Delsarte–Yudin and Cohn–Woo three-point bounds for 44 particles on the sphere S⁴ with the Yukawa repulsion exp(−4r)/r

N = 44 classical particles lie on the unit sphere in ℝ⁵, and r is the chord between two. The energy E sums exp(−4r)/r over all 946 pairs, and E₀ is its minimum.

Bounds are rounded outwards (lower ones down, upper ones up). The percentages that pairs and triples leave or close come from the printed bounds, and shares of the slack are rounded so that they add up.

Write exp(−4r)/r as f(t), with t = x·y = 1 − r²/2. The zonal polynomials of S⁴ are P₁ = t, P₂ = (5t² − 1)/4, P₃ = (7t³ − 3t)/4, P₄ = (21t⁴ − 14t² + 1)/8, P₅ = (33t⁵ − 30t³ + 5t)/8, P₆ = (429t⁶ − 495t⁴ + 135t² − 5)/64, … By the addition theorem, each structure factor S_k = 1 + (1/22) Σ_pairs P_k(t) is a sum of squares. For h = Σ c_k P_k,
E = 968 c₀ − 22 h(1) + Σ_pairs (f − h) + 22 Σ_(k≥1) c_k S_k,
so E₀ ≥ 968 c₀ − 22 h(1) if h ≤ f and c₁, c₂, … ≥ 0.

Where should h touch f? The uniform moments are ⟨t^j⟩ = 0, 1/5, 0, 3/35, 0, 1/21, … If S₁ to S_m vanished, a particle's 43 partners would have Σ t^j = 44⟨t^j⟩ − 1 = −1, 39/5, −1, 97/35, −1, 23/21, … up to j = m. Rule m, the Gauss or Radau quadrature for these sums, puts w partners at each root t of a polynomial. As f's derivatives are nonnegative, its Hermite interpolant there is an h ≤ f. Each has c_k ≥ 0, and proves E₀ ≥ 22 Σ w f. The last column is the rule's own 1 + Σ w P_(m+1)(t), which no real configuration can make negative. All entries are calculated from the unrounded t and w.
m | polynomial | t (w) | f(t) | lower bound | S_(m+1)
1 | 43t + 1 | −0.023 (43) | 0.002287 | 2.16 | −9.7
2 | (t + 1)(105t − 17) | −1 (6.85), 0.162 (36.15) | 0.0001677, 0.004353 | 3.48 | −10
3 | 95t² + 10t − 17 | −0.479 (20.02), 0.374 (22.98) | 0.0005982, 0.01016 | 5.39 | −3.3
4 | (t + 1)(119t² − 14t − 17) | −1 (1.82), −0.324 (22.68), 0.441 (18.5) | 0.0001677, 0.0009164, 0.01379 | 6.076 | −2.4
5 | 84t³ + 35t² − 26t − 5 | −0.729 (6.79), −0.169 (20.73), 0.482 (15.48) | 0.0003162, 0.001442, 0.01675 | 6.409 | 0.80
At m = 6 the rule needs w = −2.6 at t = −1. Rule 5 has S₇ = 3.9, S₈ = 1.1, S₉ = −1.2, S₁₀ = 1.1, S₁₁ = 1.4. Imposing S_k ≥ 0 up to k = 20 gives 6.445.

For an explicit h of degree 5, round the nodes to −0.7, −0.7, −0.2, −0.2, 0.5, 0.5 (doubled where h is tangent). Calculated unrounded and shown to 6 decimals, f's divided differences are
order 0: 0.00034, 0.00034, 0.001314, 0.001314, 0.018316, 0.018316
order 1: 0.000837, 0.001949, 0.003941, 0.024288, 0.091578
order 2: 0.002225, 0.003984, 0.029067, 0.096129
order 3: 0.003518, 0.020903, 0.095803
order 4: 0.014487, 0.062417
order 5: 0.039941
h = 0.00034 + 0.000837(t + 0.7) + 0.002225(t + 0.7)² + 0.003518(t + 0.7)²(t + 0.2) + 0.014487(t + 0.7)²(t + 0.2)² + 0.039941(t + 0.7)²(t + 0.2)²(t − 0.5)
= 0.002253 + 0.006061t + 0.011942t² + 0.037184t³ + 0.066411t⁴ + 0.039941t⁵
= 0.010334 + 0.031507 P₁ + 0.044973 P₂ + 0.041997 P₃ + 0.0253 P₄ + 0.009683 P₅.
Here f − h = (t + 0.7)²(t + 0.2)²(t − 0.5)² f⁽⁶⁾(ξ)/720 ≥ 0, h(1) = 0.16379 and E₀ ≥ 6.39.

Could real particles follow rule 5? Call its shells A, B, C. The polynomials ℓ_a = Σ ℓ_ak P_k that are 1 on shell a and 0 on the others are 0.1746 − 0.461 P₁ + 1.18 P₂, 0.4153 − 0.6782 P₁ − 2.1942 P₂, 0.4101 + 1.1392 P₁ + 1.0142 P₂. Sums of their products would be uniform averages, so a pair in shell c, at t, would carry 44 Σ ℓ_ak ℓ_bk P_k(t)/n_k − ℓ_a(1)δ_bc − ℓ_b(1)δ_ac triangles with the other sides a and b, where n_k = 1, 5, 14 counts harmonics. The table uses the unrounded t and ℓ, and takes each triangle on one of its sides.
ab on c | Gram determinant | count
AA on A | −1.371 | 0.005
AB on A | −0.272 | 0.267
AC on A | 0.217 | 5.516
BB on A | 0.369 | 10.91
BC on A | 0.326 | 9.552
CC on A | −0.335 | 0.414
BB on B | 0.904 | 8.576
BC on B | 0.738 | 7.58
CC on B | 0.428 | 4.775
CC on C | 0.527 | 7.908
The count is positive, although a negative determinant forbids the triangle, for AA on A, AB on A and CC on A.

For three distinct particles x, y, z let u = x·y, v = x·z, p = y·z − uv and q = (1 − u²)(1 − v²). The zonal polynomials of the azimuths about x become Q₀ = 1, Q₁ = p, Q₂ = (4p² − q)/3, Q₃ = 2p³ − pq, Q₄ = (16p⁴ − 12p²q + q²)/5, Q₅ = (16p⁵ − 16p³q + 3pq²)/3, … Averaged over triples, M_k[i, j] = 42⟨u^i v^j Q_k⟩ + ⟨u^(i+j) (1 − u²)^k⟩ is positive semidefinite, by the same addition theorem, and the Gram determinant requires q ≥ p². A semidefinite program adds this up to total degree D, and interval arithmetic verifies its bound.
D | moments | nearest shells t (w) with w > 0.06, uncertified | lower bound | seconds
10 | 66 | −0.78 (4.6), −0.42 (7.4), −0.1 (16.2), 0.49 (14.9) | no gain | 0.3
12 | 101 | …, −0.4 (7.7), −0.09 (15.5), 0.06 (0.2), 0.49 (14.7), 0.52 (0.1) | no gain | 1.2
14 | 146 | …, −0.34 (7.1), −0.09 (14), 0.23 (0.4), 0.49 (14.6), 0.58 (0.1) | 6.452 | 3.2
16 | 203 | …, −0.38 (7.3), −0.17 (9.1), −0.003 (6.8), 0.26 (0.3), 0.49 (14.4) | 6.4614 | 59

The best of 1000 numerical descents has, numerically, 12 kinds of site, with t from −0.859 to 0.611. Its verified energy gives 6.4614 ≤ E₀ ≤ 6.5571. Pairs alone leave 1.7% of the upper bound. Triples close 0% of that at D = 10, 0% at D = 12, 6.2% at D = 14 and 14.6% at D = 16, leaving 1.5%.

At D = 16 the gain over pairs (uncertified) falls to 95% without q ≥ p², 94% without M₀, 23% without M₁, 28% without M₂, 22% without M₃, 77% without M₄ and 57% without M₅. These tests don't cover the other constraints. S₁ to S₉ are 0, 0.00027, 0, 0.0049, 0.00012, 1.2, 3.1, 0.91, 0.12 in the relaxed optimum (where 0 means under 10⁻⁴) and 8.1×10⁻⁷, 0.00029, 0.0047, 0.016, 0.033, 1.5, 2.7, 0.70, 0.46 in the trial. On the trial, the certificate's slack comes from penalized triangles (28%), M₅ (18%), M₂ (16%), M₃ (12%), M₄ (10%), M₆ (6%) and smaller terms (10%). No pair's slack can exceed the gap, so interval bounds on it show that a ground state has every r ≥ 0.38.